Magnetization steps of spins 1/2 on a ring of 10

All 10 sites have spin s = 1/2. H = Σ J Sᵢ·Sⱼ over 10 bonds:
J = 1 on 1–2, 1–10, 2–3, 3–4, 4–5, 5–6, 6–7, 7–8, 8–9, 9–10
Bound the lowest energy E(S) of each total spin. With M the total Sᶻ, which M are provably the ground state's in H − hM?

Bounds on E(S) are rounded outwards (lower ones down, upper ones up). Gaps, steps and percentages come from the printed numbers.

The polarized state has E(5) = 10×0.25 = 2.5. A magnon Σ uᵢS⁻ᵢ lowers this by ε if εuᵢ = Σⱼ J sⱼ(uᵢ − uⱼ). Here Σⱼ J sⱼ is 1 on every site, which leads to ε(ε − 2)(ε² − (3/2)ε + 1/4)²(ε² − (5/2)ε + 5/4)² = 0. The largest ε is 2. Magnons are bosons whose hard cores and SᶻSᶻ repulsion (J > 0) only raise the energy, so E(5 − k) ≥ 2.5 − 2k, and ε is the saturation field. A mode with this ε has u = 1 on {1,3,5,7,9} and −1 on {2,4,6,8,10}.

For S = 2, split H − 2M into solvable pieces, whose minima add up to a lower bound. S(A) sums the spins on the sites A, and a ⊗ b → c gives the sizes of two spins and of their sum. M′ is a piece's own M:
  S₁·S₂ − M′ is least at 1/2 ⊗ 1/2 → 0: −0.75 − 1×0 = −0.75; likewise S₁·S₁₀, S₂·S₃, S₃·S₄, S₄·S₅, S₅·S₆, S₆·S₇, S₇·S₈, S₈·S₉ and S₉·S₁₀
The pieces' fields total 2×1 = 2 on every site. The sum is −10×0.75 = −7.5, so at M = S, E(S) ≥ −7.5 + 2S.

A moment bound minimizes ⟨H⟩ requiring only ⟨O†O⟩ ≥ 0 for spin polynomials O of a given degree (at degree 3, scalars and vectors on connected sites), and that S² acts as S(S+1) in the moments used. From degree 2 it also uses two facts about a sector's lowest state: ⟨[H, Sᵢ·Sⱼ×Sₖ]⟩ = 0, and ⟨[O, [H, O]]⟩ ≥ 0 for O = Σ c Sᵢ·Sⱼ. At S = 2 the sizes are 5 (<0.1 s), 51 (<0.1 s) and 81 (<0.1 s) moments. Certified bounds on E(S), with the pieces retuned for each S:
S | multiplets | magnons ≥ | pieces ≥ | degree 1 ≥ | degree 2 ≥ | degree 3 ≥ | trial ≤
4 | 9 | 0.500 | 0.500 | −3.501 | 0.499 | 0.499 | 0.500
3 | 35 | −1.500 | −1.500 | −5.101 | −1.460 | −1.414 | −1.379
2 | 75 | −3.500 | −3.500 | −6.301 | −3.077 | −3.011 | −2.975
1 | 90 | −5.500 | −5.000 | −7.101 | −4.139 | −4.103 | −4.092
0 | 42 | −7.500 | −5.000 | −7.501 | −4.517 | −4.516 | −4.515

Relative to the spectrum's width, about 2.5 + 4.515 = 7.015, the worst gaps to the trial energies are 43% for magnons (at S = 0), 13% for pieces (at S = 1), 57% for degree 1 (at S = 4), 1.5% for degree 2 (at S = 2) and 0.51% for degree 3 (at S = 2).

M = S is lowest wherever its trial energy − hS is below the lower bound − hS′ of every other spin S′. That proves these steps below saturation:
  M = 0 between h = 0 and −4.103 + 4.515 = 0.412
  M = 1 between h = −4.092 + 4.516 = 0.424 and −3.011 + 4.092 = 1.081
  M = 2 between h = −2.975 + 4.103 = 1.128 and −1.414 + 2.975 = 1.561
  M = 3 between h = −1.379 + 3.011 = 1.632 and 0.5 + 1.379 = 1.879
  M = 4 between h = 0.5 + 1.414 = 1.914 and 2.5 − 0.5 = 2
The widest of these, at 1/5 of the full M, spans 33% of the saturation field. The graph is bipartite, so Lieb–Mattis gives S = 0 at h = 0 without any numerics.